Delsarte–Yudin bounds for 35 particles on the sphere S² with the inverse-cube repulsion 1/r³

N = 35 classical particles lie on the unit sphere in ℝ³, and r is the chord between two. The energy E sums 1/r³ over all 595 pairs, and E₀ is its minimum.

Bounds are rounded outwards (lower ones down, upper ones up). Gaps come from the printed bounds, and shares of the gap are rounded so that they add up.

With t = x·y = 1 − r²/2, a pair has f(t) = 1/(2 − 2t)^(3/2). The zonal polynomials of S² are P₁ = t, P₂ = (3t² − 1)/2, P₃ = (5t³ − 3t)/2, P₄ = (35t⁴ − 30t² + 3)/8, P₅ = (63t⁵ − 70t³ + 15t)/8, P₆ = (231t⁶ − 315t⁴ + 105t² − 5)/16, P₇ = (429t⁷ − 693t⁵ + 315t³ − 35t)/16, … By the addition theorem, each structure factor S_k = 1 + (2/35) Σ_pairs P_k(t) is a sum of squares. For h = Σ c_k P_k,
E = 612.5 c₀ − 17.5 h(1) + Σ_pairs (f − h) + 17.5 Σ_(k≥1) c_k S_k,
so E₀ ≥ 612.5 c₀ − 17.5 h(1) if h ≤ f and c₁, c₂, … ≥ 0.

Where should h touch f? The uniform moments are ⟨t^j⟩ = 0, 1/3, 0, 1/5, 0, 1/7, 0, 1/9, 0, … If S₁ to S_m vanished, a particle's 34 partners would have Σ t^j = 35⟨t^j⟩ − 1 = −1, 32/3, −1, 6, −1, 4, −1, 26/9, −1, … up to j = m. Rule m, the Gauss or Radau quadrature for these sums, puts w partners at each root t of a polynomial. As f's derivatives are nonnegative, its Hermite interpolant there is an h ≤ f. Each has c_k ≥ 0, and proves E₀ ≥ 17.5 Σ w f. The last column is the rule's own 1 + Σ w P_(m+1)(t), which no real configuration can make negative. All entries are calculated from the unrounded t and w.
m | polynomial | t (w) | f(t) | lower bound | S_(m+1)
1 | 34t + 1 | −1/34 (34) | 0.3385 | 201 | −16
2 | (t + 1)(99t − 29) | −1 (8.48), 0.293 (25.52) | 0.1250, 0.5946 | 284 | −17
3 | 93t² + 6t − 29 | −0.592 (16.91), 0.527 (17.09) | 0.1761, 1.087 | 377 | −11
4 | (t + 1)(145t² − 46t − 29) | −1 (3.74), −0.316 (17.29), 0.633 (12.96) | 0.1250, 0.2342, 1.591 | 440 | −12
5 | 130t³ + 15t² − 72t − 3 | −0.784 (9.31), −0.041 (14.94), 0.710 (9.75) | 0.1484, 0.3327, 2.266 | 497.6 | −8.4
6 | (t + 1)(161t³ − 45t² − 69t + 9) | −1 (2.08), −0.596 (10.95), 0.125 (13.01), 0.751 (7.97) | 0.1250, 0.1753, 0.4318, 2.846 | 533.1 | −8.0
7 | 133t⁴ + 28t³ − 102t² − 12t + 9 | −0.870 (5.7), −0.381 (10.72), 0.262 (10.92), 0.779 (6.66) | 0.1383, 0.2178, 0.5573, 3.409 | 558.5 | −5.4
8 | (t + 1)(189t⁴ − 28t³ − 126t² + 12t + 9) | −1 (1.27), −0.745 (7.12), −0.238 (10.09), 0.339 (9.51), 0.793 (6) | 0.1250, 0.1533, 0.2567, 0.6577, 3.742 | 569.9 | −3.6
9 | 126t⁵ + 63t⁴ − 112t³ − 42t² + 18t + 3 | −0.923 (3.42), −0.614 (7.16), −0.139 (9.09), 0.378 (8.6), 0.798 (5.73) | 0.1326, 0.1724, 0.2908, 0.7213, 3.888 | 573.95 | 0.93
At m = 10, the rule has a root outside (−1, 1). Rule 9 has S₁₁ = 9.7, S₁₂ = 0.39, S₁₃ = −3.3, S₁₄ = 1.2, S₁₅ = −0.30.

For an explicit h of degree 6, round the nodes to −1, −0.6, −0.6, 0.1, 0.1, 0.75, 0.75 (doubled where h is tangent). Calculated unrounded and shown to 4 decimals, f's divided differences are
order 0: 0.125, 0.1747, 0.1747, 0.4141, 0.4141, 2.8284, 2.8284
order 1: 0.1242, 0.1638, 0.342, 0.6901, 3.7144, 16.9706
order 2: 0.0989, 0.2546, 0.4974, 4.6527, 20.3941
order 3: 0.1416, 0.3468, 3.078, 24.2177
order 4: 0.1866, 2.0231, 15.659
order 5: 1.0494, 10.1007
order 6: 5.1721
h = 0.125 + 0.1242(t + 1) + 0.0989(t + 1)(t + 0.6) + 0.1416(t + 1)(t + 0.6)² + 0.1866(t + 1)(t + 0.6)²(t − 0.1) + 1.0494(t + 1)(t + 0.6)²(t − 0.1)² + 5.1721(t + 1)(t + 0.6)²(t − 0.1)²(t − 0.75)
= 0.3426 + 0.7195t + 0.1706t² − 2.3021t³ + 0.3718t⁴ + 7.5146t⁵ + 5.1721t⁶
= 1.2127 + 2.5588 P₁ + 2.7891 P₂ + 2.419 P₃ + 1.6971 P₄ + 0.9542 P₅ + 0.3582 P₆.
Here f − h = (t + 1)(t + 0.6)²(t − 0.1)²(t − 0.75)² f⁽⁷⁾(ξ)/5040 ≥ 0, h(1) = 11.9891 and E₀ ≥ 532.

Rule 9 violates S₁₃ ≥ 0. Linear programs go further, with h ≤ f proved in interval arithmetic.
degree | k > 9 held at S_k ≈ 0 | nearest shells t (w) with w ≥ 0.01, uncertified | lower bound | next S_k ≤ −0.002 (k ≤ 28) | seconds
13 | 13 | −0.073 (6.86), 0.388 (8.26), 0.799 (5.68) | 574.45 | S₁₄ = −1.8 | 0.09
14 | 12, 13, 14 | −0.006 (4.3), 0.392 (8.07), 0.799 (5.67) | 574.54 | S₁₅ = −3.0 | 0.1
15 | 13, 14, 15 | 0.202 (3.15), 0.418 (6.57), 0.8 (5.6) | 575.06 | S₁₆ = −0.85 | 0.1
16 | 12, 13, 14, 15, 16 | 0.24 (3.56), 0.426 (5.93), 0.8 (5.59) | 575.12 | S₁₇ = −1.6 | 0.1
28 | 13, 14, 15, 16, 17, 25, 26, 27 | 0.315 (5.25), 0.459 (3.68), 0.8 (5.56) | 575.31 | – | 0.2

The best of 1000 numerical descents has, numerically, the point group C2v and 12 kinds of site, with t from −0.99 to 0.836. Its verified energy gives 575.31 ≤ E₀ ≤ 580.07. Relative to the upper bound, the gap is 65% at degree 1, 51% at 2, 35% at 3, 24% at 4, 14% at 5, 8.1% at 6, 3.7% at 7, 1.8% at 8, 1.1% at 9, 0.97% at 13, 0.95% at 14, 0.86% at 15, 0.85% at 16 and 0.82% at 28.

Of the remaining gap of 4.76, Σ (f − h) supplies 54.4% (all shares are uncertified, and from unrounded values). Here the trial's pairs are assigned to the relaxed optimum's nearest shell in t, for the first 7 of 9:
r | partners, relaxed | partners, trial | share of gap
0.632 | 5.56 | 5.77 | 39.7%
1.040 | 3.68 | 3.43 | 1.3%
1.171 | 5.25 | 5.2 | 0.2%
1.440 | 2.47 | 2.34 | 0.1%
1.503 | 2.53 | 2.4 | under 0.1%
1.577 | 4.40 | 4.57 | under 0.1%
1.777 | 4.17 | 3.66 | 0.1%
The S_k supply 45.6%, with 17.1% from those that the next table leaves out. Forbidding P_k at degree 28 adds the last column to the relative gap. A 0 means zero within the solvers' tolerance.
k | c_k | relaxed S_k | trial S_k | share of gap | loss
1 | 3.38 | 0 | 3.8×10⁻⁷ | under 0.1% | 82%
2 | 3.96 | 0 | 0.00023 | 0.3% | 60%
6 | 1.47 | 0 | 0.022 | 12.0% | 11%
7 | 0.845 | 0 | 0.0082 | 2.6% | 6.0%
8 | 0.375 | 0 | 0.056 | 7.7% | 2.6%
9 | 0.132 | 0 | 0.12 | 5.9% | 0.63%
10 | 0 | 2.3 | 3.2 | 0% | 0
11 | 0 | 7.0 | 4.7 | 0% | 0
12 | 0 | 0.016 | 0.63 | 0% | 0

No slack term can exceed the gap, so a ground state has every r ≥ 0.4 (by interval bounds on the last f − h; the trial's least is 0.572) and S₁ ≤ 4.76/(17.5c₁) ≤ 0.081, or |Σx| ≤ 1.7.